Can HeH₃⁴⁺ as a square hold together at any size?

Nuclei 1–4, of charges 2, 1, 1, 1, are fixed in order around a square of side a about the origin of the xy plane, with 1 on the x axis. An electron in ℝ³, at distances r₁, …, r₄ from them, has H = −½Δ − 2/r₁ − 1/r₂ − 1/r₃ − 1/r₄ in atomic units. Does its ground energy E(a), plus the nuclear repulsion, ever fall below He⁺'s −2? If the charges are multiplied by t, below which t* does some size fall under the scaled atom's −2t²?

Bounds are rounded outwards (lower ones down, upper ones up), with coefficients of −1/a² rounded up and sizes after "up to" rounded down. The gap comes from the printed bounds.

The point group C₂v makes the sites within {2,4} equivalent. The repulsion is u/a with u = 6/1 + 3/1.41, which with exact distances is between 8.12 and 8.13. So HeH₃⁴⁺ can be bound only where B = a(−2 − E) exceeds u.

Large a. For any vector field F, ‖∇ψ + Fψ‖² ≥ 0 shows that E is above the least value of W = potential + ½div F − ½F². Take F radial, of size Z(1 − r²/(0.5a)²), within 0.5a of each nucleus Z, and zero elsewhere. There the other charges Z′, at distances xa, attract by at most Φ/a + Gr/a², with Φ = Σ Z′/x and G = Σ Z′/(x(x − 0.5)). So W ≥ −Z²/2 − Φ/a − Gr/a² + (Z²r²/2 − 2Zr)/(0.5a)². Minimizing over r leaves −Z²/2 − Φ/a − (2 + 0.25G/Z)²/(0.5a²). Outside, W is harmonic, and it jumps up on leaving a sphere, so it is no lower. With exact distances and Φ and G rounded up, E is above the least of these:
site 1: Φ = 2/1 + 1/1.41 ≈ 2.71 and G = 2/(1×0.5) + 1/(1.41×0.914) ≈ 4.78, giving −2 − 2.71/a − 13.5/a²;
site 2: Φ = 3/1 + 1/1.41 ≈ 3.71 and G = 3/(1×0.5) + 1/(1.41×0.914) ≈ 6.78, giving −0.5 − 3.71/a − 27.4/a²;
site 3: Φ = 2/1 + 2/1.41 ≈ 3.42 and G = 2/(1×0.5) + 2/(1.41×0.914) ≈ 5.55, giving −0.5 − 3.42/a − 23/a².

Small a. E rises with a (Lieb–Simon) from the united atom's −12.5, so B ≤ u up to a = 8.12/10.5 ≥ 0.77. Birman–Schwinger floors carry that on. They keep 2 shells of Sturmians a site, and overstate the attraction by giving all later shells the next one's strength, 1/3:
E(0.77) ≥ −5.83 covers a ≤ 8.12/3.83, so up to 2.1.
E(2.1) ≥ −4.51 covers a ≤ 8.12/2.51, so up to 3.2.
From 3.2 on, the large-a formula gives B ≤ 7.5 ≤ 8.12. So no size of this HeH₃⁴⁺ is bound. With 1 shell the steps only get to 1.9. It takes 2 steps with 2 shells (30 ms) and 2 steps with 3 shells (30 ms).

Charges times t, at size a/t, have t² times the energy and t³ times the repulsion, so t* = sup B/u. (Below it the cluster beats one atom and bare nuclei, though it may still break up in other ways.) The floors below use 13 shells, or where starred Neumann bracketing with a sphere around each nucleus. Between rows E rises, and a²E lies above its chord, being a minimum of functions linear in a. That gives a ceiling on B throughout the stretch from the row before. The last column, from Gaussians, is uncertified.
a | E ≥ | B ≤ | B ≤, throughout | B ≈
0.25 | −9.355 | 1.84 | 2.34 | 1.84
0.5 | −7.084 | 2.55 | 2.55 | 2.54
0.75 | −5.751 | 2.82 | 2.82 | 2.81
1 | −4.898 | 2.90 | 2.91 | 2.89
1.25 | −4.319 | 2.90 | 2.93 | 2.89
1.5 | −3.913 | 2.87 | 2.91 | 2.86
2 | −3.406 | 2.82 | 2.92 | 2.79
2.5 | −3.118 | 2.80 | 2.86 | 2.75
3 | −2.937 | 2.82 | 2.85 | 2.73
4 | −2.725 | 2.90 | 3.01 | 2.72
5 | −2.610 | 3.05 | 3.11 | 2.71
6 | −2.542 | 3.26 | 3.28 | 2.71
7.5 | −2.489 | 3.67 | 3.70 | 2.71
10 | −2.381* | 3.81 | 4.11 | 2.71
Beyond 10, the large-a formula gives B ≤ 4.06. At a = 1 a Sturmian trial function has E ≤ −4.891, so B reaches 2.89. The ceiling 4.11 comes from 7.5 ≤ a ≤ 10, where B is really about 2.71, so most of the slack there is in the floors. So 2.89/8.13 ≤ t* ≤ 4.11/8.12, or t* is in [0.355, 0.507], a gap of 43% of the lower end.